The transverse-field Ising model on a ring of 12 with one edge capped, at Γ = 1

With Pauli matrices on 13 sites, H = C − Γ Σ Xᵢ and C = Σ J ZᵢZⱼ over 14 bonds:
J = 2 on 1–12, 9–10, 10–11
J = 1 on 2–13, 3–4, 6–7, 11–12
J = −1 on 1–2, 1–13, 2–3, 4–5, 5–6, 7–8, 8–9
Bound the lowest energy E₀.

Bounds are rounded outwards (lower ones down, upper ones up), and the values g(b) are rounded down before they are summed. Errors come from the printed bounds.

C is least, −15, in 4 configurations, such as {4,5,6,10,12} down, which frustrates 2–13. So −15 − 13×1 = −28 ≤ E₀ ≤ −15. Give each site half of its bonds' energy, of size at most ½Σ|J|. Xᵢ anticommutes with that, so E₀ ≥ −7×√(1² + 1²) − 4×√(1² + 1.5²) − 2×√(1² + 2²) ≥ −21.583.

No off-diagonal element is positive, so E₀ ≥ min Hψ/ψ over configurations, for any ψ > 0 (Barta). Take ψ = r^(C/2) with r = 0.68. If flipping site i raises C by 2bᵢ, then Hψ/ψ = Σ g(bᵢ) with g(b) = −b/2 − 0.68ᵇ, which is at least −2.214 at b = 4, −1.815 at 3, −1.463 at 2, −1.18 at 1, −1 at 0, −0.971 at −1, −1.163 at −2, −1.681 at −3, −2.677 at −4. The worst configuration at each value of C:
C | configurations | down spins of the worst | Hψ/ψ
−15 | 4 | {4,5,6,10,12} | 2g(4) + 3g(3) + 6g(2) + g(1) + g(0) ≥ −20.831
−13 | 16 | {2,4,5,6,10,12} | g(4) + 3g(3) + 7g(2) + g(0) + g(−1) ≥ −19.871
−11 | 118 | {3,4,5,6,10,12} | 2g(4) + 3g(3) + 4g(2) + 2g(0) + g(−1) + g(−2) ≥ −19.859
−9 | 224 | {1,3,7,8,9,11} | g(4) + 3g(3) + 5g(2) + 2g(0) + g(−2) + g(−3) ≥ −19.818
−7 | 466 | {1,4,5,6,10,12} | g(4) + 2g(3) + 6g(2) + 2g(−1) + g(−2) + g(−4) ≥ −20.404
−5 | 944 | {2,3,7,8,12} | g(3) + 7g(2) + g(1) + g(0) + g(−1) + g(−3) + g(−4) ≥ −19.565
−3 | 1038 | {1,3,7,8,9,11,12} | g(4) + g(3) + 5g(2) + g(1) + g(0) + g(−2) + 2g(−3) + g(−4) ≥ −20.726
−1 | 1216 | {1,4,5,6,10,11,12} | g(3) + 6g(2) + g(0) + g(−1) + g(−2) + 2g(−3) + g(−4) ≥ −19.766
1 | 1490 | {1,3,4,7,8,9,11,12} | g(4) + g(3) + 3g(2) + g(1) + g(0) + 3g(−2) + 2g(−3) + g(−4) ≥ −20.126
3 | 1008 | {1,3,4,5,6,10,11,12} | g(3) + 4g(2) + 2g(0) + 2g(−2) + 3g(−3) + g(−4) ≥ −19.713
5 | 706 | {1,4,5,6,9,10,11,12} | 5g(2) + g(0) + g(−1) + g(−2) + 3g(−3) + 2g(−4) ≥ −20.846
7 | 608 | {1,3,4,6,10,11,12} | g(3) + 2g(2) + 2g(0) + 4g(−2) + 3g(−3) + g(−4) ≥ −19.113
9 | 214 | {1,3,4,5,6,9,10,11,12} | 3g(2) + 2g(0) + 2g(−2) + 4g(−3) + 2g(−4) ≥ −20.793
11 | 80 | {1,3,4,6,7,10,11,12} | g(3) + 2g(0) + 6g(−2) + 3g(−3) + g(−4) ≥ −18.513
13 | 58 | {1,3,4,6,9,10,11,12} | g(2) + 2g(0) + 4g(−2) + 4g(−3) + 2g(−4) ≥ −20.193
17 | 2 | {1,3,4,6,7,9,10,11,12} | 7g(−2) + 4g(−3) + 2g(−4) ≥ −20.219
So Barta's bound is E₀ ≥ −20.846.

The eigenvector certifies −18.80472 ≤ E₀ ≤ −18.80471. It has mean X ≈ 0.55, and weight ≈ 0.40 on the 4 minima of C. Optimized Barta and Rayleigh bounds, with sizes counted after symmetry, and errors from that upper end relative to the 3.80471 that it gains below −15:
  log ψ ∝ C (1 parameter): −20.828 (53%) and −18.194 (16%)
  a weight per bond (14 parameters): −20.367 (41%) and −18.246 (15%)
  + ZᵢZⱼ at distance 2 (28 parameters, 0.5 s): −19.406 (16%) and −18.610 (5.1%)
  + all ZᵢZⱼ (78 parameters, 2 s): −19.093 (7.6%) and −18.760 (1.2%)
  + any function of each bᵢ (80 parameters, 0.9 s): −19.064 (6.8%) and −18.761 (1.1%)
Minimizing ⟨H⟩ subject only to ⟨O†O⟩ ≥ 0 needs no enumeration. It gives −19.325 (14%; 247 moments) with O spanned by 1 and single Paulis, −19.323 (14%; 475 moments) with bond ZZ too and −18.879 (2.0%; 2767 moments, 4 s) with all bond strings.

The two simple lower bounds at other fields, each retuned, with wC shared out among the sites and the rest bounded by C's minimum:
Γ | w | anticommutation ≥ | r | Barta ≥ | E₀ ≤
0.25 | 0.35 | −16.58 | 0.463 | −15.79 | −15.41
3 | 1 | −42.77 | 0.8535 | −42.46 | −40.89
10 | 1 | −131.20 | 0.9516 | −131.12 | −130.57